20 particles with the Yukawa repulsion exp(−2r)/r in a periodic 2D cell

20 identical classical particles lie in a periodic cell of area 20, which is a square. They and their images interact by v(r) = exp(−2r)/r. Enclose e₀, the least value of the energy per particle e.

Bounds, including those on the frustration, are rounded outwards (lower ones down, upper ones up). Gaps come from the printed bounds.

The edges are 4.472, 4.472, and the wave exp(2πik·x) with indices (n₁ n₂) has k² = q/20, where q = n₁² + n₂². Take Ewald's split v = s + w with s = ∫ exp(−τr²) exp(−1/τ) dτ/√(πτ) over τ > π, and let a hat denote the Fourier transform. Then e = b + ½ Σ s(r) + ½ Σ m ŵ(k). The first sum is over a particle's partners and images, averaged over particles, and the second over k ≠ 0, with m = |Σ exp(2πik·x)|²/400. The constant is b = [ŵ(0) − w(0)]/2 = 0.36505. Both sums are nonnegative, so e₀ ≥ 0.3650.

A Bravais lattice fits if its reciprocal basis has integer indices with determinant ±20. The best found are:
basis | q | first three r (partners) | ½ Σ s | ½ Σ m ŵ | e, at most
(2 −4) (3 4) | 20, 25 | 1 (2), 1.118 (4), 1.803 (4) | 0.016403 | 0.014270 | 0.39573
(2 4) (4 −2) | 20, 20 | 1 (4), 1.414 (4), 2 (4) | 0.019292 | 0.016632 | 0.40098
(1 4) (5 0) | 17, 25 | 0.922 (2), 1.118 (2), 1.265 (2) | 0.0220 | 0.0188 | 0.4059
(4 0) (2 5) | 16, 29 | 0.894 (2), 1.204 (4), 1.746 (4) | 0.02505 | 0.02114 | 0.4113
None of 304 numerical descents beats the first.

Following Delsarte and Yudin, move a function g(x) = Σ g_k cos(2πk·x)/20 from the first sum to the second. Both stay nonnegative if g lies below s summed over images and g_k ≥ −ŵ(k), and the bound rises by [g₀ − g(0)]/2. Linear programs find g, and Taylor bounds on boxes prove the inequality. Gaps are relative to the 0.0307 between b and the upper bound. Unused waves have g_k = 0, so their ½ Σ m ŵ is dropped, which is listed for the best trial on the same scale. The relaxed (dual) optimum can give an unused wave an impossible m ≤ −0.002, and the first with k² < 5.5 is named.
q up to | waves | lower bound | gap | dropped | violated | seconds
5 | 20 | 0.3691 | 87% | 46% | m(2 2) = −0.73 | 0.1
13 | 44 | 0.3799 | 52% | 46% | m(4 1) = −0.12 | 0.2
20 | 68 | 0.3845 | 37% | 20% | m(5 2) = −0.10 | 0.3
41 | 136 | 0.39416 | 5.1% | under 0.1% | m(6 3) = −0.28 | 0.3
65 | 212 | 0.39474 | 3.2% | under 0.1% | m(9 0) = −0.022 | 0.5
100 | 316 | 0.39475 | 3.2% | under 0.1% | m(10 2) = −0.16 | 0.7
So 0.39475 ≤ e₀ ≤ 0.39573.

Some waves of the best certificate, with m averaged over those related by symmetry (uncertified; 0 means zero within the solvers' tolerance):
indices | number | q | k | ŵ | ŵ + g_k | m, relaxed | m, trial
(1 0) | 4 | 1 | 0.224 | 0.847 | 0.881 | 0 | 0
(1 1) | 4 | 2 | 0.316 | 0.581 | 0.604 | 0 | 0
(2 0) | 4 | 4 | 0.447 | 0.308 | 0.314 | 0 | 0
(2 1) | 8 | 5 | 0.500 | 0.232 | 0.232 | 0 | 0
(2 2) | 4 | 8 | 0.632 | 0.107 | 0.0962 | 0 | 0
(3 0) | 4 | 9 | 0.671 | 0.0845 | 0.0720 | 0 | 0
(3 1) | 8 | 10 | 0.707 | 0.0670 | 0.0529 | 0 | 0
(3 2) | 8 | 13 | 0.806 | 0.0344 | 0.0199 | 0 | 0
(4 0) | 4 | 16 | 0.894 | 0.0182 | 0.00600 | 0 | 0
(4 1) | 8 | 17 | 0.922 | 0.0149 | 0.00337 | 0 | 0
(3 3) | 4 | 18 | 0.949 | 0.0121 | 0.0019 | 0 | 0
(4 2) | 8 | 20 | 1.000 | 0.00812 | 0 | 0.23 | 0.25
(4 3) | 8 | 25 | 1.118 | 0.00307 | 0 | 0.25 | 0.25
(5 0) | 4 | 25 | 1.118 | 0.00307 | 0 | 0.37 | 0.50
(5 1) | 8 | 26 | 1.140 | 0.00254 | 0 | 0.10 | 0
(5 2) | 8 | 29 | 1.204 | 0.00144 | 0.00050 | 0 | 0
(4 4) | 4 | 32 | 1.265 | 0.000826 | 0.0015 | 0 | 0
(5 3) | 8 | 34 | 1.304 | 0.000572 | 0.0015 | 0 | 0
Over all waves, and from unrounded values, the trial's ½ Σ (ŵ + g_k) m is under 1% of the gap, and its pairs' s − g is the rest.

The infinite triangular crystal has e = 0.39354. This cell provably frustrates it, by between 0.0012 and 0.0022 per particle.